A donor in a parabolic dot

The confinement has ω_x = 0.25, ω_y = 0.25 and ω_z = 0.5. In effective atomic units and without spin, H = ½p² + 0.03125x² + 0.03125y² + 0.125z² − 1/r. Enclose E, the lowest level with L_z = m = 2 and odd parity under z → −z, in the 3D continuum.

Bounds, including intermediate ones, are rounded outwards (lower ones down, upper ones up). Gaps and percentages come from the printed numbers.

Expanded, H = H₀ − 1/r with H₀ = ½p² + 0.03125ρ² + 0.125z², where ρ² = x² + y². Its transverse frequency is 0.25. Its spectrum in the sector starts at E₀ = 3·0.25 + 1.5·0.5 = 1.5.

Dropping the harmonic terms leaves the Coulomb level n = 4, so E ≥ −1/32. The tangent 0.03125ρ² ≥ 0.4841 − 1.875/ρ² turns |m| = 2 into 0.5 and n into 2.5, so dropping the well in z, E ≥ 0.4041. Giving 0.095p² to the attraction puts its level n = 4 at −0.03125/0.19. Then H₀ − 0.095p² starts at 1.5·√0.81 ≥ 1.3500. Together, E ≥ 1.1855. From above, the trial function r³ e^(−λr) with nℓ = 4f has ⟨H⟩ = 0.5λ² − 0.25λ + (45/32)/λ², and λ = 1.4 gives E ≤ 1.3475.

To prove E ≥ ε, show that H − ε has no negative eigenvalue. For a share t of the kinetic energy, write H − ε = [t(p² + λ²)/2 − 1/r] + W. The bracket is diagonal in the Sturmians, which are Coulomb functions with the common exponent λ and ⟨1/r⟩ = 1. Its entries are tλn − 1, with n = radial nodes + ℓ + 1, so only the first few are negative. If W ≥ 0, then W ≥ WP(PWP)⁻¹PW for any projector P (Aronszajn), and with P on a few Sturmians that leaves a finite matrix. For one function φ, with w = ⟨s, Wφ⟩ on each Sturmian s, the determinant changes sign, so that one negative eigenvalue is lifted, if ⟨φ, Wφ⟩ + Σw²/(tλn − 1) < 0. Sturmians left out of a table have w = 0.

Take t = 0.157, λ = 1.5 and ε = 1.2005. Then H₀ − 0.0785p² starts at 1.5·√0.843 ≥ 1.3772. That is at least ε + tλ²/2 = 1.377125, so W ≥ 0. For the single Sturmian φ with nℓ = 4f,
  Wφ = [5.058/r − 2.3255 + 0.03125ρ² + 0.125z²]φ.
The table has each operator's element between s and φ at λ = 1. By scaling, w is their sum with the weights −2.3255/1.5 ≈ −1.55033, 0.03125/1.5³ ≈ 0.00925926 and 0.125/1.5³ ≈ 0.0370370, plus 5.058 for s = φ.
s (nℓ) | overlap | ρ² | z² | w | tλn − 1 | w²/(tλn − 1)
4f | 4 | 60 | 30 | 0.5233 | −0.058 | −4.721
5f | −√2 | −45√2 | −45√2/2 | 0.4247 | 0.1775 | 1.016
6f | 0 | 30 | 15 | 0.8333 | 0.413 | 1.681
6h | 0 | −12√5 | 12√5 | 0.7454 | 0.413 | 1.345
7f | 0 | −√30 | −√30/2 | −0.1521 | 0.6485 | 0.03567
7h | 0 | 2√15 | −2√15 | −0.2152 | 0.6485 | 0.07141
The last column and ⟨φ, Wφ⟩ = 0.5233 add up to −0.049 < 0. That lifts the bracket's only negative entry, so E ≥ 1.2005.

Now P takes all Sturmians with n ≤ N. The upper bound is Rayleigh–Ritz's in the same shells, with its own λ, and both are checked in interval arithmetic.
N | functions | λ | t | lower | upper | gap/binding | seconds, given λ
4 | 1 | 1.5 | 0.157 | 1.200 | 1.35 | 0.51 | 0.01
5 | 2 | 2 | 0.1077 | 1.2015 | 1.294 | 0.31 | 0.01
6 | 4 | 1.6 | 0.1435 | 1.2045 | 1.226 | 0.073 | 0.01
8 | 9 | 1.6 | 0.1432 | 1.20515 | 1.2084 | 0.011 | 0.01
10 | 16 | 2 | 0.1063 | 1.205315 | 1.20570 | 0.0013 | 0.02
13 | 30 | 2.5 | 0.07573 | 1.205396 | 1.2054153 | 6.6e-5 | 0.02
17 | 56 | 2.5 | 0.07573 | 1.20540860 | 1.205409105 | 1.7e-6 | 0.02
23 | 110 | 3 | 0.055 | 1.20540907761 | 1.20540907775 | 4.8e-10 | 0.02
The binding energy obeys 0.29459092225 ≤ E₀ − E ≤ 0.29459092239, and relative gaps use its lower end. The earlier lower bounds fall short of the best upper one by 420% (free atom), 272% (tangent), 6.8% (shared kinetic energy) and 1.7% (one-function projection).

Keeping only the lowest angular momenta, at N = 13 and the same λ, with t searched afresh:
max ℓ | its weight in ψ at N = 23 (uncertified) | lower | upper
3 | 0.9180 | 1.2004 | 1.276
5 | 0.0772 | 1.20523 | 1.2123
7 | 0.0045 | 1.205389 | 1.20592
9 | 2.2e-4 | 1.205394 | 1.205443

The best Ritz function's moments (uncertified), with the first trial's in brackets, are ⟨1/r⟩ ≈ 0.305 (0.350), ⟨ρ²⟩ ≈ 10.3 (7.65) and ⟨z²⟩ ≈ 2.85 (3.83).

Other levels, bounded the same way:
sector | level | lower | upper | level − E ≥ | ≤
m = 0, even in z | 1 | −0.36491 | −0.36486 | −1.57032 | −1.57026
m = 0, odd in z | 1 | 0.49702 | 0.49704 | −0.70839 | −0.70836
m = 1, even in z | 1 | 0.30592 | 0.30593 | −0.89949 | −0.89947

The sector's lowest level of H + gρ² is concave in g, and its slope is the mean ⟨ρ²⟩. So the chords between lower bounds at ±g and E ≤ 1.20540907775 enclose that mean.
g | lower at g | lower at −g | mean ≥ | ≤
0.009 | 1.29304161893 | 1.10575886362 | 9.7 | 11.1
0.0009 | 1.21463416143 | 1.19606657462 | 10.25 | 10.39
0.00009 | 1.20633679232 | 1.20448018898 | 10.307 | 10.321